Spectral gap of a quantum graph with 14 vertices and 22 wires

The wires are AB, AC, AD, BE, DM, HK, JL, KM of length 1; BI, EG, FN, GH, GI, HJ of length 2; AE, CI, CL, DF, DK, DL, EF, JM of length 3. The Hamiltonian is −d²/dx², with ψ continuous and outgoing slopes that add up to zero at each vertex, so λ₁ = 0. Bound the gap λ₂. How far does it fall when a wire is cut at its midpoint?

Bounds are rounded outwards (lower ones down, upper ones up). Percentages and ratios come from the printed bounds.

Cutting FN disconnects the graph, so rearrangement compares it only with an interval of the same length 44 (Nicaise): λ₂ ≥ π²/1936 ≥ 0.00509.

From above, take ψ linear on each wire, with A = 0, B = 1, C = −1, D = −1, E = 3, F = 9, G = 0, H = −3, I = 0, J = −5, K = −3, L = −4, M = −3, N = 12.

wire | ℓ | ∫ψ′² | ∫ψ | ∫ψ²
AB | 1 | 1 | 1/2 | 1/3
AC | 1 | 1 | −1/2 | 1/3
AD | 1 | 1 | −1/2 | 1/3
AE | 3 | 3 | 9/2 | 9
BE | 1 | 4 | 2 | 13/3
BI | 2 | 1/2 | 1 | 2/3
CI | 3 | 1/3 | −3/2 | 1
CL | 3 | 3 | −15/2 | 21
DF | 3 | 100/3 | 12 | 73
DK | 3 | 4/3 | −6 | 13
DL | 3 | 3 | −15/2 | 21
DM | 1 | 4 | −2 | 13/3
EF | 3 | 12 | 18 | 117
EG | 2 | 9/2 | 3 | 6
FN | 2 | 9/2 | 21 | 222
GH | 2 | 9/2 | −3 | 6
GI | 2 | 0 | 0 | 0
HJ | 2 | 2 | −8 | 98/3
HK | 1 | 0 | −3 | 9
JL | 1 | 1 | −9/2 | 61/3
JM | 3 | 4/3 | −12 | 49
KM | 1 | 0 | −3 | 9
all | 44 | 256/3 | 3 | 1858/3

With its mean removed, λ₂ ≤ (256/3)/(1858/3 − 3²/44) = 11264/81725 ≤ 0.1379.

On all such functions, ∫ψ′² − 0.135∫ψ² has the diagonal (3.063, 2.32, 1.352, 2.505, 1.762, 0.8067, 1.23, 1.775, 1.018, 1.563, 2.108, 1.352, 2.108, 0.41) and the off-diagonals −1.0225 for ℓ = 1, −0.545 for ℓ = 2 and −0.4008 for ℓ = 3. Of its pivots 3.06, 1.98, 0.952, 1.94, 0.801, 0.413, 0.580, 1.26, −4.16, 1.39, 1.50, 0.704, 0.742, 0.0043, one is negative, so these functions' gap exceeds 0.135. The rest of a general ψ vanishes at the vertices, adds its energy without a cross term, and costs at least π²/9. By Cauchy–Schwarz, 1/λ₂ ≤ 1/0.135 + 9/π², so λ₂ ≥ 0.1202. Dividing the wires into equal elements, the same two arguments give:

length | nodes | lower | upper | width/upper | time
1 | 36 | 0.1272 | 0.1290 | 1.4% | 2 ms
1/2 | 80 | 0.12749 | 0.12791 | 0.33% | 5 ms
1/4 | 168 | 0.12755 | 0.12766 | 0.086% | 20 ms
1/8 | 344 | 0.127565 | 0.127592 | 0.021% | 0.1 s

On a wire of length ℓ, a solution of energy k² is fixed by its end values, which allows an exact count. The number of levels below k² is Σ⌊kℓ/π⌋ plus the number of negative Gaussian pivots of the vertex matrix with diagonal Σ cot kℓ and off-diagonals −1/sin kℓ.

Here every kℓ is below π, so only the pivots count.

k | pivots, A to N | count
0.35716 | 8.58, 5.56, 2.65, 5.41, 2.23, 1.10, 1.56, 3.49, −13.2, 3.90, 4.20, 1.96, 2.03, 9.2×10⁻⁵ | 1
0.35717 | 8.58, 5.56, 2.65, 5.41, 2.23, 1.10, 1.56, 3.49, −13.2, 3.90, 4.20, 1.96, 2.03, −6.8×10⁻⁶ | 2

The count alone gives 0.1275632 ≤ λ₂ ≤ 0.1275705, and its lower bound is 25 times the first one. The elements' best lower bound is sharper, so in all 0.127565 ≤ λ₂ ≤ 0.1275705.

A cut only removes a constraint, so it cannot raise λ₂. The same count is repeated for each wire that lies on a loop.

cut | trial ψ at its vertices | new λ₂ ≥ | new λ₂ ≤ | change of midpoint
DF | −1, 9 | 0.056973 | 0.056974 | −55%
EF | 3, 9 | 0.065069 | 0.065070 | −49%
AE | 0, 3 | 0.12094 | 0.12095 | −5.2%
CL | −1, −4 | 0.10284 | 0.10285 | −19%
DL | −1, −4 | 0.11446 | 0.11447 | −10%
EG | 3, 0 | 0.10735 | 0.10736 | −16%
GH | 0, −3 | 0.084169 | 0.084170 | −34%
BE | 1, 3 | 0.11527 | 0.11528 | −9.6%
DK | −1, −3 | 0.12238 | 0.12239 | −4.1%
DM | −1, −3 | 0.10632 | 0.10633 | −17%
HJ | −3, −5 | 0.12135 | 0.12136 | −4.9%
JM | −5, −3 | 0.12339 | 0.12340 | −3.3%
AB | 0, 1 | 0.11776 | 0.11777 | −7.7%
AC | 0, −1 | 0.11039 | 0.11040 | −13%
AD | 0, −1 | 0.084548 | 0.084549 | −34%
BI | 1, 0 | 0.12268 | 0.12269 | −3.8%
CI | −1, 0 | 0.12327 | 0.12328 | −3.4%
JL | −5, −4 | 0.11957 | 0.11958 | −6.3%
GI | 0, 0 | 0.12692 | 0.12693 | −0.50%
HK | −3, −3 | 0.12697 | 0.12698 | −0.46%
KM | −3, −3 | 0.12693 | 0.12694 | −0.50%

Among these, the largest fall is 55%, for DF.